Magnetization steps of spins 3/2 on a 9-site fragment of the face-centred cubic lattice

All 9 sites have spin s = 3/2. H = Σ J Sᵢ·Sⱼ over 12 bonds:
J = 1 on 1–3, 1–4, 2–4, 2–5, 3–4, 3–6, 3–7, 4–5, 4–6, 4–9, 5–8, 5–9
Bound the lowest energy E(S) of each total spin. With M the total Sᶻ, which M are provably the ground state's in H − hM?

Bounds on E(S) are rounded outwards (lower ones down, upper ones up), and the largest ε is rounded up. Gaps, steps and percentages come from the printed numbers.

The polarized state has E(27/2) = 12×2.25 = 27. A magnon Σ uᵢS⁻ᵢ lowers this by ε if εuᵢ = Σⱼ J sⱼ(uᵢ − uⱼ). Here Σⱼ J sⱼ is 3 on {1,2,6,9}, 6 on {3,5}, 9 on {4} and 1.5 on {7,8}, which leads to ε(ε − 3)²(ε³ − (21/2)ε² + (99/4)ε − 27/2)(ε³ − (39/2)ε² + (423/4)ε − 243/2) = 0. The largest ε is the top root of ε³ − (39/2)ε² + (423/4)ε − 243/2, just under 10.6187. With each spin split into 2s spins 1/2, magnons are bosons whose hard cores and SᶻSᶻ repulsion (J > 0) only raise the energy, so E(27/2 − k) ≥ 27 − 10.6187k, and ε is the saturation field.

For S = 21/2, split H − 7.4M into solvable pieces, whose minima add up to a lower bound. S(A) sums the spins on the sites A, and a ⊗ b → c gives the sizes of two spins and of their sum. M′ is a piece's own M:
  0.4 S₃·S(1,7) − 1.8M′ is least at 3/2 ⊗ 3 → 7/2: 0.4×0 − 1.8×(7/2) = −6.3; likewise S₃·S(6,7), S₅·S(2,8) and S₅·S(8,9)
  0.2 S₃·S(1,6,7) − 1.2M′ is least at 3/2 ⊗ 9/2 → 5: 0.2×0.75 − 1.2×5 = −5.85; likewise S₅·S(2,8,9)
  0.1 S₄·S(3,5) is least at 3/2 ⊗ 3 → 3/2: 0.1×(−6) = −0.6
  0.4 S₄·S(1,2,6,9) − 2.2M′ is least at 3/2 ⊗ 6 → 9/2: 0.4×(−10.5) − 2.2×(9/2) = −14.1
  0.1 S₄·S(1,2,3,6,9) − 0.6M′ is least at 3/2 ⊗ 15/2 → 6: 0.1×(−12.75) − 0.6×6 = −4.875; likewise S₄·S(1,2,5,6,9)
  0.2 S(1,3,4)² − M′ is least at spin 3/2: 0.2×3.75 − 1×(3/2) = −0.75; likewise S(2,4,5)², S(3,4,6)² and S(4,5,9)²
Bonds in several pieces get their full J: 2×0.4 + 0.2 = 1 on 1–3, 3–7; 2×0.4 + 2×0.1 = 1 on 1–4, 3–4 (and bonds equivalent by symmetry). The pieces' fields total 2.2 + 1.8 + 1.2 + 1 + 2×0.6 = 7.4 on 1, 2, 6, 9; 2×1.8 + 1.2 + 2×1 + 0.6 = 7.4 on 3, 5; 2.2 + 4×1 + 2×0.6 = 7.4 on 4; 2×1.8 + 1.2 = 4.8 on 7, 8. The field missing on single spins costs at most 2×2.6×(3/2) = 7.8. Subtract the squares' s(s+1) terms, 9. The sum is −4×6.3 − 2×5.85 − 0.6 − 14.1 − 2×4.875 − 4×0.75 − 7.8 − 9 = −81.15, so at M = S, E(S) ≥ −81.15 + 7.4S.

A moment bound minimizes ⟨H⟩ requiring only ⟨O†O⟩ ≥ 0 for spin polynomials O of a given degree (at degree 3, scalars and vectors on connected sites), and that S² acts as S(S+1) in the moments used. From degree 2 it also uses two facts about a sector's lowest state: ⟨[H, Sᵢ·Sⱼ×Sₖ]⟩ = 0, and ⟨[O, [H, O]]⟩ ≥ 0 for O = Σ c Sᵢ·Sⱼ. At S = 21/2 the sizes are 13 (<0.1 s), 181 (0.2 s) and 601 (0.6 s) moments. Certified bounds on E(S), with the pieces retuned for each S:
S | multiplets | magnons ≥ | pieces ≥ | degree 1 ≥ | degree 2 ≥ | degree 3 ≥ | trial ≤
25/2 | 8 | 16.381 | 15.240 | −3.472 | 16.374 | 16.381 | 16.382
23/2 | 36 | 5.762 | 5.000 | −9.185 | 6.805 | 6.817 | 6.819
21/2 | 120 | −4.857 | −3.400 | −14.335 | −1.670 | −1.663 | −1.662
19/2 | 321 | −15.475 | −9.967 | −18.909 | −6.790 | −6.510 | −6.492
17/2 | 720 | −26.094 | −15.539 | −22.876 | −11.349 | −11.175 | −11.155
15/2 | 1392 | −36.713 | −20.264 | −26.169 | −15.350 | −15.125 | −14.982
13/2 | 2352 | −47.331 | −23.500 | −28.640 | −18.743 | −18.493 | −18.461
11/2 | 3501 | −57.950 | −26.000 | −29.954 | −21.393 | −21.171 | −21.072
9/2 | 4600 | −68.569 | −27.750 | −29.895 | −23.090 | −22.991 | −22.984
7/2 | 5300 | −79.187 | −27.750 | −29.592 | −22.782 | −22.645 | −22.611
5/2 | 5256 | −89.806 | −27.750 | −29.139 | −22.356 | −22.216 | −22.171
3/2 | 4269 | −100.425 | −27.750 | −28.539 | −21.837 | −21.692 | −21.645
1/2 | 2400 | −111.044 | −27.750 | −27.762 | −21.197 | −21.057 | −21.028

Relative to the spectrum's width, about 27 + 22.984 = 49.984, the worst gaps to the trial energies are 180% for magnons (at S = 1/2), 13% for pieces (at S = 1/2), 40% for degree 1 (at S = 25/2), 0.74% for degree 2 (at S = 15/2) and 0.29% for degree 3 (at S = 15/2).

M = S is lowest wherever its trial energy − hS is below the lower bound − hS′ of every other spin S′. That proves these steps below saturation:
  M = 9/2 between h = 0 and −21.171 + 22.984 = 1.813
  M = 11/2 between h = −21.072 + 22.991 = 1.919 and −18.493 + 21.072 = 2.579
  M = 13/2 between h = −18.461 + 21.171 = 2.71 and −15.125 + 18.461 = 3.336
  M = 15/2 between h = −14.982 + 18.493 = 3.511 and −11.175 + 14.982 = 3.807
  M = 17/2 between h = −11.155 + 15.125 = 3.97 and −6.51 + 11.155 = 4.645
  M = 19/2 between h = −6.492 + 11.175 = 4.683 and −1.663 + 6.492 = 4.829
  M = 21/2 between h = −1.662 + 6.51 = 4.848 and 6.817 + 1.662 = 8.479
  M = 23/2 between h = 6.819 + 1.663 = 8.482 and 16.381 − 6.819 = 9.562
  M = 25/2 between h = 16.382 − 6.817 = 9.565 and 27 − 16.382 = 10.618
The widest of these, at 7/9 of the full M, spans 34% of the saturation field. With the upper and lower bounds swapped, the same test shows that S = 1/2, 3/2, 5/2 and 7/2 are never lowest at any h ≥ 0.